Which of these steps are valid? Checking proposed lower bounds for the ¹P° energy of Br²⁷⁺

In Br²⁷⁺, N = 8 electrons move around a fixed nucleus of charge Z = 35. In atomic units their nonrelativistic Hamiltonian is H = Σ h_i + Σ 1/r_ij, with h = −½∇² − Z/r and the second sum over the 28 pairs. We bound E, the lowest energy with total spin S = 0, orbital angular momentum L = 1 and odd parity, in the continuum and not just in a basis set. H conserves those and the z components of S and L, so we fix them all. States and levels of H always mean those of this sector. Working is shown rounded, but the final bounds have been verified in interval arithmetic from the exact integrals. Bounds on E are rounded outwards, and other bounds may be too. Some working uses unrounded values, so its last digits may not match, and a number printed as zero may only be small.

Shells and pairs
The levels of h are −Z²/2n², which is −612.5 for the K shell (1s) and −153.125 for the L shell (2s and 2p). Call everything orthogonal to them external, or X. There h ≥ −Z²/18 = −68.1. The lowest occupation of the shells is K²L⁶, with a one-electron energy of −(7/4)Z² = −2143.75. Its only ¹P° term comes from the configuration 1s² 2s 2p⁵. Call it Φ. Here are the hydrogenic pair states, with the mean number of pairs that Φ has in each.
pair | number | ⟨r₁₂⟩ | ⟨1/r₁₂⟩
1s² ¹S | 1 | 0.06250 | 21.88
1s2s ¹S | 1/2 | 0.1763 | 8.114
1s2s ³S | 3/2 | 0.1789 | 6.578
1s2p ¹P° | 5/2 | 0.1460 | 9.095
1s2p ³P° | 15/2 | 0.1538 | 7.900
2s² ¹S | 0 | 0.2419 | 5.264
2s2p ¹P° | 2 | 0.1922 | 6.699
2s2p ³P° | 3 | 0.2545 | 4.648
2p² ¹S | 2/3 | 0.1952 | 7.588
2p² ³P | 6 | 0.2062 | 5.742
2p² ¹D | 10/3 | 0.2018 | 6.480
The pairs 2s² ¹S and 2p² ¹S have the same symmetry. The element between them is 0.05393 for r₁₂.

The upper bound
Summed over the pairs, the repulsion is 21.88 + (1/2)·8.114 + (3/2)·6.578 + (5/2)·9.095 + (15/2)·7.900 + 2·6.699 + 3·4.648 + (2/3)·7.588 + 6·5.742 + (10/3)·6.480 = 206.2, so the hydrogenic state has the energy −1937.5. With Z − q in place of Z in its orbitals, it has −(7/4)(Z² − q²) + 5.893(Z − q). That is least at q = 1.68, and gives E ≤ −1942.4. Hydrogenic orbitals with the separate charges 34.6 for 1s, 33 for 2s and 31.7 for 2p, made orthogonal in order of n, give E ≤ −1945.5.

A valid lower bound to start from
Bazley's inequality says that 1/r₁₂ ≥ Π(Π r₁₂ Π)⁻¹Π for any projector Π on pair states. For each pair we may choose Π according to where the other electrons are, since that commutes with everything that acts on the pair. Take Π to project on the KK, KL or LL pair states, whichever makes the number of K electrons 2. The resulting Hamiltonian conserves the occupation of the shells. With two K electrons, each pair within the K and L shells keeps a repulsion of 1/⟨r₁₂⟩. The exception is 2s² ¹S with 2p² ¹S, whose 2 × 2 matrix has to be inverted. That gives them 4.406 and 5.459, with −1.217 between them. All other pairs keep nothing.

Φ keeps a repulsion of 16.00 + (1/2)·5.672 + (3/2)·5.590 + (5/2)·6.852 + (15/2)·6.504 + 2·5.203 + 3·3.930 + (2/3)·5.459 + 6·4.848 + (10/3)·4.955 = 164.6, which gives an energy of −1979.2. Each other occupation that occurs in the sector has a floor under its energy.
occupation | one-electron energy ≥ | lowest term | repulsion kept | floor
K²L⁵X | −2058.7 | 1s² 2s² 2p³ ²D° | 122.6 | −1936.1
K²L⁴X² | −1973.6 | 1s² 2s² 2p² with 1s² 2p⁴ ³P | 91.0 | −1882.6
Of the remaining occupations that symmetry doesn't rule out, K²L³X³ has the lowest floor, −1824.2.
So −1979.2 ≤ E ≤ −1945.5. Here, as exercises, are some proposals for other steps that a proof might take. We set them knowing the answers, and any of them may be wrong on purpose. An operator inequality has to hold in every state, so one test function can refute it, but only an argument can confirm it.

Proposal 1
Remove the angles, with 1/r₁₂ ≥ 0.5/√(r₁² + r₂²).
Check: The mean of 1/r₁₂ over directions is 1/max(r₁, r₂), which has the sum 213 in Φ. But the inequality has to hold in every direction. With the electrons on opposite sides at the same radius r, it needs 1/2r ≥ 0.5/(√2 r). That is the worst case, since r₁₂ ≤ r₁ + r₂ ≤ √2 √(r₁² + r₂²). So the step is valid, but it keeps less than 0.5·213 = 106 in Φ.

Proposal 2
Suppose that an outer electron feels the screening potential 4.9/(r + 0.021). Make its levels exactly solvable, with 4.9/(r + 0.021) ≥ 2.9/r − 0.021/r².
Check: Multiplied by r²(r + 0.021), this says that 2.00r² − 0.0399r + 0.000441 ≥ 0. That needs 0.0399 to be at most 2√(2.00·0.000441) = 0.0594. So the step is valid. The last term lowers (l + ½)² by 0.042, to 2.21 for l = 1. So the 2p level is at least −(35 − 2.9)²/2(0.5 + √2.21)², or −131.

Proposal 3
Pay for the singularity with Hardy's inequality. For triplet pairs such as 1s2s ³S, use −½∇₁² − ½∇₂² ≥ 2/r₁₂².
Check: The pair's kinetic energy is that of its centre of mass, which can be as small as we like, plus −∇² in the relative position. A triplet's relative motion has odd angular momentum, at least l = 1. Writing its radial function as y(log r)/√r turns ⟨−∇² − c/r²⟩ into ∫[y′² + ((l + ½)² − c)y²], and y can vary as slowly as we like. So the limit is c = 2.25, and the step is valid. That pair state alone wouldn't have told us, as its two sides are 765.625 and 106.

Proposal 4
Let the pair state ψ = 1s2p ³P° keep more, at the price of an attraction in every other pair state: 1/r₁₂ ≥ 7.21|ψ⟩⟨ψ| − κ(1 − |ψ⟩⟨ψ|), with κ = 4.
Check: This gives up 7.900 − 7.21 = 0.690 in ψ. Test it on f = [1 + c(r₁₂ − ⟨r₁₂⟩)]ψ, which keeps the electrons further apart and has ⟨ψ|f⟩ = 1. With u = ⟨r₁₂⟩⟨1/r₁₂⟩ − 1 = 0.215, its repulsion is ⟨1/r₁₂⟩ − 2cu + c²u⟨r₁₂⟩, and its weight outside ψ is c² times the variance of r₁₂, which is 0.00420. At the worst c, 4.31, we find that ψ must give up at least 0.215²/(0.215·0.154 + 4·0.00420) = 0.925. So the step is false. For a sufficient condition, the Schur complement shows that it is enough to give up 1/(1/Δ + κ/σ²), where Δ = ⟨1/r₁₂⟩ − 1/⟨r₁₂⟩ = 1.40 and σ² = 17.1 is the variance of 1/r₁₂. That comes to 1.05, so the step becomes valid with 6.84 in place of 7.21.

Proposal 5
Replace the repulsion by a simpler function, with 1/r₁₂ ≥ 12 − 30r₁₂.
Check: The function 1/r + 30r is least at r = 1/√30 = 0.183, where it is 11.0. That has to be at least 12, so the step is false. Summed over the pairs of Φ, the right side has the mean 28·12 − 30·5.13 = 182, against the 165 that Bazley's inequality keeps.

Proposal 6
Let each K electron screen the others like a point charge of 1. That is, for a pair with exactly one electron in the 1s orbital, take the mean of 1/r₁₂ to be at least the other electron's mean of 1/r.
Check: An L electron has ⟨1/r⟩ = Z/4. So the KL pairs of Φ would need a repulsion of at least 105, and have (1/2)·8.114 + (3/2)·6.578 + (5/2)·9.095 + (15/2)·7.900 = 95.9. So the step is false, even in Φ. No positive charge would do, since an electron close to the nucleus has any large 1/r, while the potential of the 1s cloud never exceeds 35.